An exciton screened by a two-dimensional electron gas in a magnetic field

Static Thomas–Fermi screening with length r₀ = 1 gives v = 1/r − ∫₀^∞ e^(−t) dt/√(r² + t²). In excitonic units the relative motion in the continuum plane has H = −½∇² + V, with V = −v + 0.125r² for equal masses and zero pseudomomentum in a field B = 1. Enclose E, the lowest level with angular momentum m = 0.

Bounds are rounded outwards (lower ones down, upper ones up), and coefficients so as to raise the parabola. Gaps and percentages come from the printed numbers.

Near 0, v ≈ 1/r − ln(1.123/r), and far out v ≈ 1/r³ − 9/r⁵. Since V ≥ −1/r, the Coulomb level with no nodes, n = 1/2, gives E ≥ −1²/(2·0.5²) = −2. V is concave in r², so it lies below the parabola −0.3426 + 0.243r² that touches at r = 1.2. Its frequency is ω = √0.486, so E ≤ −0.3426 + ω ≤ 0.3546.

The positive function ψ = (r + 0.22)^(−0.1188) exp(−1.46r) has
  Hψ/ψ = V − 1.0658 + 1/r − 0.443448/(r + 0.22) − 0.06645672/(r + 0.22)².
Interval arithmetic shows that this exceeds −0.61 everywhere, so by Barta's theorem E does too.
Some values, each from the unrounded v:
r | r·v | V | parabola | Hψ/ψ
0.02 | 0.919 | −46.0 | −0.343 | −0.0198
0.06 | 0.821 | −13.7 | −0.342 | −0.511
0.2 | 0.621 | −3.10 | −0.333 | −0.596
0.3 | 0.530 | −1.76 | −0.321 | −0.588
0.5 | 0.408 | −0.784 | −0.282 | −0.594
0.6 | 0.363 | −0.561 | −0.255 | −0.599
0.9 | 0.269 | −0.197 | −0.146 | −0.601
2 | 0.119 | 0.441 | 0.629 | −0.338
3 | 0.0695 | 1.10 | 1.84 | 0.225

Temple's E ≥ ⟨H⟩ − variance/(ρ − ⟨H⟩) needs a floor ρ under all but one level of m = 0. Counting nodes in a staircase below V gives ρ = 1.02. The trial φ = exp(−2r) has Hφ = (−2)exp(−2r) + (V + 1/r)φ, so ⟨H⟩ ≈ 2.000 − 2.567 + 0.047 = −0.520, the first term being kinetic, with variance 0.339. Subtracting 0.339/1.54 gives E ≥ −0.75.

Lehmann's and Ritz's bounds from (1 + (α − 2)r)exp(−αr), with a geometric sequence of α chosen afresh in each row. The moments (uncertified) are Ritz's, and the variance is that of the mixture with the highest Temple bound. Gaps are relative to the last ⟨v⟩.
functions | first α | ratio | ⟨r⟩ | ⟨v⟩ | variance | lower | upper | gap/⟨v⟩ | seconds, given the α
1 | 2 | – | 0.500 | 2.57 | 0.34 | −0.75 | −0.52 | 0.11 | 0.03
2 | 2.3 | 1.5 | 0.587 | 2.06 | 0.019 | −0.585 | −0.573 | 0.0059 | 0.02
3 | 2 | 1.5 | 0.605 | 2.04 | 0.014 | −0.5822 | −0.5755 | 0.0033 | 0.02
5 | 2 | 1.5 | 0.607 | 2.04 | 0.0016 | −0.57668 | −0.57575 | 4.6e-4 | 0.04
8 | 2 | 1.5 | 0.607 | 2.04 | 2.6e-4 | −0.57587 | −0.57575 | 5.9e-5 | 0.04
12 | 0.9 | 1.5 | 0.607 | 2.04 | 7.4e-5 | −0.575816 | −0.575792 | 1.2e-5 | 0.06
17 | 2 | 1.3 | 0.607 | 2.04 | 1.5e-5 | −0.5758009 | −0.5757931 | 3.8e-6 | 0.09

So −0.5758009 ≤ E ≤ −0.5757931. Half of the variance comes from r < 0.11 with one function, and from r < 3.3 with 17. Relative to ⟨v⟩, the earlier lower bounds fall short of the best upper one by 70% (Coulomb) and 1.7% (Barta).

Varying r₀:
r₀ | parabola | lower | upper
0.35 | 0.4672 | 0.0119 | 0.0123
0.7 | 0.4068 | −0.3597 | −0.3596
1 | 0.3546 | −0.5759 | −0.5757
1.4 | 0.2922 | −0.7785 | −0.7783
2.8 | 0.137 | −1.1529 | −1.1527